Consistent marginals for the spin-1 XXZ comb

Each cell n ∈ ℤ has spins aₙ and bₙ of length 1 (ħ = 1), and

H = Σₙ [aˣₙaˣₙ₊₁ + aʸₙaʸₙ₊₁ + 2 aᶻₙaᶻₙ₊₁ + 1.5 (aˣₙbˣₙ + aʸₙbʸₙ) + 3 aᶻₙbᶻₙ].

Bound the ground-state energy per cell, e, by requiring a cluster's density matrix to look translation invariant.

Gaps and percentages come from the printed, rounded numbers, unless stated otherwise.

On the consecutive sites a₁, b₁, a₂, sharing each term equally among its copies gives

K = aˣ₁aˣ₂ + aʸ₁aʸ₂ + 2 aᶻ₁aᶻ₂ + (3/2) (aˣ₁bˣ₁ + aʸ₁bʸ₁) + 3 aᶻ₁bᶻ₁,

whose translates add up to H. The sectors of K begin at −4.689 for total Sᶻ = 0 (7 states), −5.67591 for ±1 (6), −1 for ±2 (3) and 5 for ±3 (1). So e ≥ −5.6760 (bounds are verified and rounded outwards). Averaged over translations, the true state has the same reduced density matrix (marginal) on a₁ and a₂, and minimizing ⟨K⟩ under that condition raises the bound to −5.5973. To see what matters, each row below requires one more operator to have the same mean on all its copies in the cluster. Each was picked for its gain and simplicity, from up to 13 tried at that step.

operator | copies' means in the previous optimal density matrix | e ≥ | part of the full gain so far
(aᶻₙ)² | 0.879, 0.951 | −5.5973 | 100%

The multipliers of these conditions add terms that cancel between translates. Rounded, they give the certificate

K′ = aˣ₁aˣ₂ + aʸ₁aʸ₂ + 2 aᶻ₁aᶻ₂ + 1.5 (aˣ₁bˣ₁ + aʸ₁bʸ₁) + 3 aᶻ₁bᶻ₁ − 1.45 (aᶻ₁)² + 1.45 (aᶻ₂)².

On |1, 1, −1⟩, |1, 0, 0⟩, |1, −1, 1⟩, |0, 1, 0⟩, |0, 0, 1⟩, |−1, 1, 1⟩ the matrix is [[1, 0, 0, 1, 0, 0], [0, −1.45, 0, 1.5, 1, 0], [0, 0, −1, 0, 1.5, 0], [1, 1.5, 0, 0, 0, 1], [0, 1, 1.5, 0, 1.45, 1.5], [0, 0, 0, 1, 1.5, −5]]. The sectors of K′ begin at −5.590 for total Sᶻ = 0, −5.5977 for ±1, −0.169 for ±2 and 5 for ±3. So e ≥ −5.5977. The last row's −5.5973 uses the multipliers before rounding, in a separate certificate.

On a₁…a₃, equal shares give −5.5267, and equal marginals on a₁b₁a₂ and a₂b₂a₃ give −5.4238.

operator | copies' means in the previous optimal density matrix | e ≥ | part of the full gain so far | lost if only this row is dropped (from unrounded values)
bᶻₙaᶻₙ₊₁ | 0.81, 0.92 | −5.4588 | 66% | 6%
aˣₙaˣₙ₊₁ + aʸₙaʸₙ₊₁ | −0.19, −0.32 | −5.4509 | 74% | 1%
(aᶻₙ)² | 0.932, 0.923, 0.974 | −5.4486 | 76% | 4%
aˣₙbˣₙ + aʸₙbʸₙ | −0.509, −0.455 | −5.4376 | 87% | 0.7%
(aᶻₙ)²bᶻₙaᶻₙ₊₁ | 0.862, 0.853 | −5.4287 | 95% | 2%
aᶻₙbᶻₙ | −0.928, −0.924 | −5.4263 | 98% | 4%
(bᶻₙ)² | 0.943, 0.946 | −5.4249 | 99% | 1%

Rounded, the multipliers of these conditions give

K″ = 0.6 (aˣ₁aˣ₂ + aʸ₁aʸ₂) + 0.4 (aˣ₂aˣ₃ + aʸ₂aʸ₃) + aᶻ₁aᶻ₂ + aᶻ₂aᶻ₃ + 0.6 (aˣ₁bˣ₁ + aʸ₁bʸ₁) + 0.9 (aˣ₂bˣ₂ + aʸ₂bʸ₂) − 0.6 aᶻ₁bᶻ₁ + 3.6 aᶻ₂bᶻ₂ − 1.55 bᶻ₁aᶻ₂ + 1.55 bᶻ₂aᶻ₃ − 0.8 (aᶻ₁)² + 0.55 (aᶻ₂)² + 0.25 (aᶻ₃)² + 0.95 (aᶻ₁)²bᶻ₁aᶻ₂ − 0.95 (aᶻ₂)²bᶻ₂aᶻ₃ − (bᶻ₁)² + (bᶻ₂)².

The lowest sectors of K″ begin at −5.42643 for total Sᶻ = ±1, −5.417 for ±2 and −5.406 for ±3. So e ≥ −5.4265. The last row's −5.4249 uses the multipliers before rounding, and the full −5.4238 uses all the conditions, in separate certificates.

Matrix-product states of bond dimension χ give e ≤ −5.391 (χ = 2), −5.4138 (χ = 4) and −5.4144 (χ = 8 to 32). The best product state found has −5.0000, so the correlation energy is about 0.4144. The table's three lower bounds impose no condition, equal means for the terms of H, and equal marginals. The gap from the third to −5.4144 is given relative to the correlation energy.

best cluster tried of each length | states | no condition | terms of H | marginals | gap | time
a₁b₁a₂ | 27 | −5.6760 | −5.6760 | −5.5973 | 44% | 0.4 s
a₁…b₂ | 81 | −5.581 | −5.581 | −5.581 | 40% | 0.08 s
a₁…a₃ | 243 | −5.5267 | −5.450 | −5.4238 | 2.3% | 0.2 s
b₁…a₄ | 729 | −5.5267 | −5.450 | −5.4199 | 1.3% | 2 s

Hence −5.4199 ≤ e ≤ −5.4144. The lower bound comes from the marginals on b₁…a₄, by a separate certificate that is not printed. On b₁…a₄, operators outside H close 85% of the gap left at −5.450.

uncertified mean | optimum on 3 spins | on 6 | trial state
aˣₙaˣₙ₊₁ + aʸₙaʸₙ₊₁ | −0.469 | −0.184 | −0.180
aᶻₙaᶻₙ₊₁ | −0.833 | −0.871 | −0.878
aˣₙbˣₙ + aʸₙbʸₙ | −0.554 | −0.465 | −0.447
aᶻₙbᶻₙ | −0.877 | −0.932 | −0.936
(aᶻₙ)² | 0.898 | 0.935 | 0.938

The optimum has entropy 1.23 bits on a₁b₁a₂ but 1.37 on a₁, a drop that no translation-invariant state can have. On b₁…a₄ the drop is 0.35 bits.

With coefficient g on O = aᶻₙbᶻₙ, equal marginals within b₁…a₄ and freshly optimized trial states with χ ≤ 16 give:

g | e ≥ | e ≤ | product state | gap | ⟨O⟩ at the optimum | in the trial state
0.75 | −3.495 | −3.414 | −2.755 | 12% | −0.628 | −0.756
1.5 | −4.067 | −4.043 | −3.500 | 4.4% | −0.850 | −0.881
3 | −5.4199 | −5.4144 | −5.0000 | 1.3% | −0.932 | −0.936
4.5 | −6.8396 | −6.8372 | −6.5000 | 0.71% | −0.957 | −0.958
6 | −8.2860 | −8.2847 | −8.0000 | 0.46% | −0.970 | −0.971